Two-electron density-matrix bounds for FSiC with Si–F at 2.8 Å, (9e, 8o)

The model geometry is Cs, with these bond lengths in Å: Si–C 1.73; Si–F 1.62. Angle: F–Si–C 135°. From there Si–F is set to 2.8 Å, the pieces moving rigidly. H is the Coulomb Hamiltonian of 9 electrons in the 8 natural orbitals of a ²A′ CASSCF/def2-SVP solution, with 10 inner orbitals (9 a′, 1 a″) kept full. This finite model is defined by its integrals in double precision, and its lower bounds say nothing about the continuum.

Orbitals (Cs labels; main atomic weights):
1 (a″): F 2pπ
2 (a′): mixed; Si 3s 54%, Si 3p 23%
3 (a″): π(Si–C); C 2p 55%, Si 3p 44%
4 (a′): σ(Si–F); F 2p 52%, C 2p 28%
5 (a′): in-plane π(Si–C); C 2p 73%, Si 3p 18%
6 (a′): mixed; F 2p 42%, C 2p 35%
7 (a″): π*(Si–C); Si 3p 56%, C 2p 44%
8 (a′): in-plane π*(Si–C); Si 3p 67%, C 2p 27%

The determinant Φ with occupations |22221000⟩ and unpaired spins up lies at −425.5464 hartree. E is H's lowest doublet eigenvalue, in millihartree (mEh) from there, and −E will be called the correlation energy. How closely does each positivity condition bound E, and what does it forbid?

Energy bounds are rounded outwards (lower ones down, upper ones up). The gaps and percentages that follow come from the printed numbers, and are rounded down where marked ≥.

⟨H⟩ is linear in the one- and two-electron density matrices (the moments), so its minimum under conditions that every state obeys is a lower bound, here certified in interval arithmetic. The minimizing moments are called the optimum. With annihilators a, occupations n = a†a and their total N, ⟨B†B⟩ ≥ 0 for any linear combination B of monomials aa (D), a†a† (Q) or a†a (G). For aaa (T1) or a†aa (T2), the three-electron terms cancel in ⟨B†B + BB†⟩ ≥ 0. With S_z = S = 1/2, the sum rules are ⟨X(N↑ − 5)⟩ = ⟨X(N↓ − 4)⟩ = ⟨XS₊⟩ = 0 for X = 1 or a†a. They fix 10 ↑↑, 20 ↑↓ and 6 ↓↓ electron pairs, and 3, 12 and 6 hole pairs. The 1,524 distinct moments fill blocks of these sizes.
operators | A′ | A″
D, Q, ΔS_z = 0 | 34 | 30
D, Q, ΔS_z = ±1 | 13 | 15
G, ΔS_z = 0 | 68 | 60
G, ΔS_z = ±1 | 34 | 30
T1, ΔS_z = ±1/2 | 110 | 114
T1, ΔS_z = ±3/2 | 25 | 31
T2, ΔS_z = ±1/2 | 370 | 366
T2, ΔS_z = ±3/2 | 110 | 114

H couples Φ by V = 252 mEh to a function with occupations |22201200⟩ that lies Δ = 183 above it, so those two alone reach about Δ/2 − √(V² + Δ²/4) = −177. Full CI (1,182 ²A′ functions) gives a state Ψ with the leading weights |22221000⟩ 0.517, |22201200⟩ 0.235, |22211100⟩ 0.084, |21211101⟩ 0.024, |22021020⟩ 0.022, |22111110⟩ 0.013 and occupations 1.999, 1.909, 1.853, 1.305, 1.001, 0.700, 0.152, 0.081. With such a weight, Φ may lie well above the Hartree–Fock determinant, which would make relative gaps look smaller. Another doublet lies only about 16 mEh higher, so an optimum may resemble a mixture of states more than Ψ. Ψ proves E ≤ −272.29 and is numerically exact, so a lower bound's gap to that is its own slack. Among cheaper upper bounds, CISD (141 functions) gives −237, CISDT (495 functions) gives −250 and CISDTQ (922 functions) gives −270.95, with excitations counted by orbital occupations.

In the ladder, Pauli caps each spin orbital at one electron. An eigenvalue is the least value of a condition's mean square over B with coefficients of norm 1, and the last column has those below −10⁻⁵ of the next two conditions, at each optimum.
conditions | E ≥ | gap | gap over −E | seconds | eigenvalues
D | −7947 | 7674.71 | 2819% | 1.1 | Q −3.5, G −16
D+Pauli | −6792 | 6519.71 | 2394% | 1.4 | Q −1.0, G −6.6
DQ | −1318 | 1045.71 | 384% | 1.3 | G −2.0, T1 −0.50
DG | −366.0 | 93.71 | 34% | 1.8 | Q −0.19, T1 −0.22
DQG | −304.8 | 32.51 | 12% | 2.1 | T1 −0.056, T2 −0.067
DQG+T1 | −288.46 | 16.17 | 5.9% | 3.4 | T2 −0.024
DQG+T2 | −275.31 | 3.02 | 1.1% | 28 | T1 −0.0050
DQG+T1+T2 | −275.22 | 2.93 | 1.1% | 32 | –

D alone lets orbital 4 [σ(Si–F)] hold 3.57 electrons, and Pauli closes 15% of the D gap.

The D+Pauli optimum violates Q, for example on orbital 1 [F 2pπ]. For B = a†₁↑a†₁↓, B†B = (1−n₁↑)(1−n₁↓) = 1 − n₁↑ − n₁↓ + n₁↑n₁↓ has the rounded mean 0.000 in Ψ, but −0.998 in that optimum. In all, Q closes 84% of the D+Pauli gap. Imposing this inequality alone gives E ≥ −5784, or 18% of the gain from Q.

The DQ optimum violates G, for example on orbitals 1 [F 2pπ] and 5 [in-plane π(Si–C)]. For B = a†₅↓a₁↑, B†B = n₁↑(1−n₅↓) = n₁↑ − n₁↑n₅↓ has the mean 0.909 in Ψ, but −0.333 in that optimum. In all, G closes 97% of the DQ gap. Imposing this inequality alone gains next to nothing. All of G on these 2 orbitals gains next to nothing.

Q closes 65% of the DG gap. Its eigenvalue −0.19 at that optimum belongs to B = 0.67 a†₃↑a†₃↓ + 0.52 a†₅↑a†₅↓ + 0.26 a†₄↓a†₆↑ + 0.26 a†₄↑a†₄↓ + 0.24 a†₆↑a†₆↓ + …

The DQG optimum violates T1, for example on orbitals 3 [π(Si–C)] and 7 [π*(Si–C)]. For B = a₇↑a₃↓a₃↑ (braces are anticommutators), {B†, B} = n₃↑n₃↓n₇↑ + (1−n₃↑)(1−n₃↓)(1−n₇↑) = 1 − n₃↑ − n₃↓ − n₇↑ + n₃↑n₃↓ + n₃↑n₇↑ + n₃↓n₇↑ has the mean 0.005 in Ψ, but −0.026 in that optimum. In all, T1 closes 50% of the DQG gap. Imposing this inequality alone gives E ≥ −304.5, or 1.8% of the gain from T1. All of T1 on these 2 orbitals gives E ≥ −304.5, or 1.8% of that gain.

The DQG optimum violates T2, for example on orbitals 3 [π(Si–C)], 7 [π*(Si–C)] and 8 [in-plane π*(Si–C)]. For B = a†₈↑a₇↑a₃↑, {B†, B} = n₃↑n₇↑(1−n₈↑) + (1−n₃↑)(1−n₇↑)n₈↑ = n₈↑ + n₃↑n₇↑ − n₃↑n₈↑ − n₇↑n₈↑ has the mean 0.022 in Ψ, but −0.020 in that optimum. In all, T2 closes 91% of the DQG gap. Imposing this inequality alone gives E ≥ −304.5, or 1.0% of the gain from T2. All of T2 on these 3 orbitals gives E ≥ −303.7, or 3.7% of that gain.

The DQG+T1 optimum violates T2, for example on orbitals 2 [mixed], 3 [π(Si–C)], 5 [in-plane π(Si–C)], 6 [mixed] and 7 [π*(Si–C)]. Take B₁ = a†₂↓a₇↑a₆↑, B₂ = a†₅↓a₇↑a₅↑ and B₃ = a†₇↓a₇↑a₃↑.
rounded mean of | Ψ | DQG+T1
{B₁†, B₁} = (1−n₂↓)n₆↑n₇↑ + n₂↓(1−n₆↑)(1−n₇↑) = n₂↓ − n₂↓n₆↑ − n₂↓n₇↑ + n₆↑n₇↑ | 0.5488 | 0.5364
{B₂†, B₂} = n₅↑(1−n₅↓)n₇↑ + (1−n₅↑)n₅↓(1−n₇↑) | 0.1213 | 0.1215
{B₃†, B₃} = n₃↑n₇↑(1−n₇↓) + (1−n₃↑)(1−n₇↑)n₇↓ | 0.0232 | 0.0080
{B₁†, B₂} = −[n₇↑ + (1−n₇↑)]a†₅↓a†₆↑a₅↑a₂↓ = −a†₅↓a†₆↑a₅↑a₂↓ | −0.0021 | −0.0172
{B₁†, B₃} = [n₇↑ + (1−n₇↑)]a†₆↑a†₇↓a₃↑a₂↓ = a†₆↑a†₇↓a₃↑a₂↓ | −0.0230 | −0.0423
{B₂†, B₃} = −[n₇↑ + (1−n₇↑)]a†₅↑a†₇↓a₅↓a₃↑ = −a†₅↑a†₇↓a₅↓a₃↑ | 0.0336 | 0.0316
For B = B₁ − 2B₂ + 9B₃, the last column gives ⟨B†B + BB†⟩ = 0.5364 + 4×0.1215 + 81×0.0080 + 4×0.0172 − 18×0.0423 − 36×0.0316 = −0.1598, against 1.2980 in Ψ. In all, T2 closes 82% of the DQG+T1 gap. Imposing this 3×3 block alone gains next to nothing. All of T2 on these 5 orbitals gives E ≥ −288.35, or 0.8% of the gain from T2.

The optima's moments, here and above, are uncertified. In this selection, n with no arrow counts both spins, and S is an orbital's spin.
rounded mean of | Ψ | DQG+T1+T2 | DQG+T1 | DQG | DQ
n₁ | 1.999 | 1.995 | 1.930 | 1.963 | 1.010
n₂ | 1.909 | 1.896 | 1.875 | 1.865 | 1.724
n₃ | 1.853 | 1.810 | 1.683 | 1.596 | 1.291
n₄ | 1.305 | 1.316 | 1.385 | 1.374 | 1.087
n₅ | 1.001 | 1.025 | 1.106 | 1.148 | 1.113
n₆ | 0.700 | 0.703 | 0.753 | 0.755 | 1.079
n₇ | 0.152 | 0.162 | 0.150 | 0.155 | 0.892
n₈ | 0.081 | 0.095 | 0.118 | 0.144 | 0.804
a†₆↑a†₆↓a₄↓a₄↑ | −0.384 | −0.374 | −0.326 | −0.326 | −0.370
a†₇↑a†₇↓a₃↓a₃↑ | −0.194 | −0.190 | −0.182 | −0.159 | −0.162
a†₈↑a†₈↓a₂↓a₂↑ | −0.100 | −0.102 | −0.121 | −0.157 | −0.090
S₄·S₅ | −0.050 | −0.045 | −0.032 | −0.056 | −0.041
S₅·S₆ | −0.049 | −0.045 | −0.034 | −0.040 | −0.034

So −275.22 ≤ E ≤ −272.29. CISD provably holds at least 237/304.8 ≥ 77.7% of the correlation energy by DQG, and 237/275.22 ≥ 86.1% by DQG+T1+T2.